The dipole moment μ_y of 6-thioguanine from energy bounds alone

6-Thioguanine, C₅H₅N₅S, has the SMILES Nc1nc2[nH]cnc2c(=S)[nH]1, whose order numbers its heavy atoms. It is held planar, with these (y, z) in Å: N1 (0.41, −2.87), C2 (0.15, −1.53), N3 (1.15, −0.68), C4 (0.72, 0.60), N5 (1.51, 1.72), C6 (0.66, 2.81), N7 (−0.60, 2.47), C8 (−0.60, 1.09), C9 (−1.67, 0.17), S10 (−3.28, 0.41), N11 (−1.17, −1.16), H on N1 (1.38, −3.15), H on N1 (−0.31, −3.57). The other hydrogens lie on the outer bisectors, with N–H = 1.01 Å and C–H = 1.09 Å. Ĥ is the Coulomb Hamiltonian of 10 of its 14 valence π electrons (76 electrons in all are frozen) in 8 orbitals: π₃² π₄² π₅² π₆² π₇² of Hartree–Fock (RHF) in 6-31G, and the lowest 3 of the 4 virtual π combinations closest to the STO-3G space. Its rounded integrals define a finite-basis problem, not the continuum one. Energies are in mEh, with totals counted from E(RHF) = −861.779 Eh. The Fock levels are π₃ −522, π₄ −458 (37% on N1), π₅ −421 (34% on N5), π₆ −370 (29% on S10), π₇ −284 (41% on S10), π₈ 148 (39% on C9), π₉ 187 (40% on C2) and π₁₀ 276 (34% on C6). Percentages are uncertified weights of orbitals on atoms and, below, of vectors in excitations i → a of the RHF determinant (only the largest are listed).

ψ is the lowest of 1176 ¹A′ states (in Cs), and A is the dipole moment μ_y, Σqy over all charges q, about the centre of nuclear charge (in D). Operators are projected on these states. Enclose ⟨A⟩ in ψ from the concavity of the lowest energy of Ĥ + λA, using a sharp floor under the second level and these trial states, found anew at each λ in fixed orbitals: configuration interaction truncated by excitation rank. Bounds are rounded outwards. Widths are taken from the printed bounds; other table entries, intermediate steps and diagnostics use unrounded values.

As exceptions, the worked example's bounds on ⟨A⟩, its δ, each λ* and ratios quoted in the text come from the printed numbers. The Ritz bound U is rounded up, and Temple's L down.

Shell by shell, RHF gives 10.128 (frozen electrons) + 2×0.291 (π₃) − 2×4.858 (π₄) − 2×3.368 (π₅) + 2×2.868 (π₆) + 2×3.407 (π₇) ≈ 6.8. A's spectrum lies between A₋ = −36.9 and A₊ = 35.7. With ψ as a trial state, the lowest ¹A′ level of Ĥ + λ(A − 6.8) obeys E₀(λ) ≤ E₀(0) + λ(⟨A⟩ − 6.8). So ⟨A⟩ is enclosed by a Ritz bound U ≥ E₀(0) and Temple's L = E − σ²/(β − E) ≤ E₀(±λ), where E and σ are a trial state's mean energy and spread. β is the second level (at λ = 0, 73% π₇ → π₈) rounded down, and is proved by an untimed Cholesky factorization after lifting the lowest state. λ is in mEh per D.

CISDT (466 functions) has U = −41.40. At λ = 5, L = −49.315 − 44.198²/(173 + 49.315) ≈ −58.11, so ⟨A⟩ ≥ 6.8 + (−58.11 + 41.40)/5 ≈ 3.4. At λ = −5, L = −45.001 − 40.200²/(193 + 45.001) ≈ −51.80, so ⟨A⟩ ≤ 6.8 + (−41.40 + 51.80)/5 ≈ 8.9.
λ | E | σ | β | L | ⟨A⟩
−20 | −115.05 | 34.4 | 118 | −120.13 | ≤ 10.8
−10 | −59.25 | 37.3 | 182 | −65.03 | ≤ 9.2
−5 | −45.00 | 40.2 | 193 | −51.80 | ≤ 8.9
−2 | −41.50 | 41.8 | 194 | −48.91 | ≤ 10.6
−1 | −41.22 | 42.2 | 193 | −48.84 | ≤ 14.3
0 | −41.41 | 42.6 | 192 | −49.20 | –
1 | −42.05 | 43.0 | 190 | −50.04 | ≥ −1.9
2 | −43.16 | 43.4 | 187 | −51.35 | ≥ 1.8
5 | −49.31 | 44.2 | 173 | −58.11 | ≥ 3.4
10 | −68.84 | 44.9 | 130 | −78.99 | ≥ 3.0
20 | −139.66 | 46.0 | 8 | −154.02 | ≥ 1.1

Summed over excited states, the uncertified curvature −E₀″(0) is χ = 2×4.96²/235 (73% π₇ → π₈) + 2×3.83²/275 (70% π₇ → π₉) + 2×2.79²/400 (63% π₅ → π₉) + 2×2.26²/522 (60% π₄ → π₁₀) + … ≈ 0.462. If the uncertainty δ = U − L(0) = 7.80 and χ stayed constant, ±λ would give a width of 2δ/λ + χλ, which is least, 5.4, at λ* = √(15.60/0.462) ≈ 5.8. Of the actual 5.5, rounding aside, about 49% comes from the errors of L, 42% from curvature and the rest from the error of U.

For each trial space, trying round λ in a range set by λ*, the excitation gap and A's spread, and with the width in units of 0.446, the distance from RHF's 6.805 to the uncertified true 6.359:
trial | dimension | ms each | δ | λ* | best λ tried | lower | upper | width
RHF | 1 | <0.1 | 190 | 29 | ±10 | −28 | 32 | 130
CISD | 136 | 1 | 10 | 6.6 | ±5 | 2.2 | 9.7 | 17
CISDT | 466 | 13 | 7.8 | 5.8 | ±5 | 3.4 | 8.9 | 12
CISDTQ | 901 | 110 | 0.17 | 0.86 | ±1 | 5.94 | 6.75 | 1.8
CISDTQ5 | 1126 | 150 | 0.067 | 0.54 | ±0.5 | 6.10 | 6.61 | 1.1

From CISDT to CISDTQ5, δ shrinks 120-fold and the width 11-fold. The RHF value, 6.805, is first excluded by CISDTQ, and CISDTQ5 proves that correlation in this space lowers ⟨A⟩ by 0.19 to 0.71 D. ⟨A⟩ is positive, as CISD is the first to prove. Of the uncertified shift, −0.446, changes of occupation (chiefly π₆ −0.029, π₇ −0.031, π₈ +0.038, π₉ +0.031 and π₁₀ +0.037) supply −0.190. The other −0.256 is off-diagonal, A_pq times the density matrix, with its largest terms from π₇–π₈ (2×5.06×(−0.0268) ≈ −0.27), π₆–π₇ (2×6.36×0.0102 ≈ 0.13) and π₆–π₁₀ (2×1.72×(−0.0157) ≈ −0.054).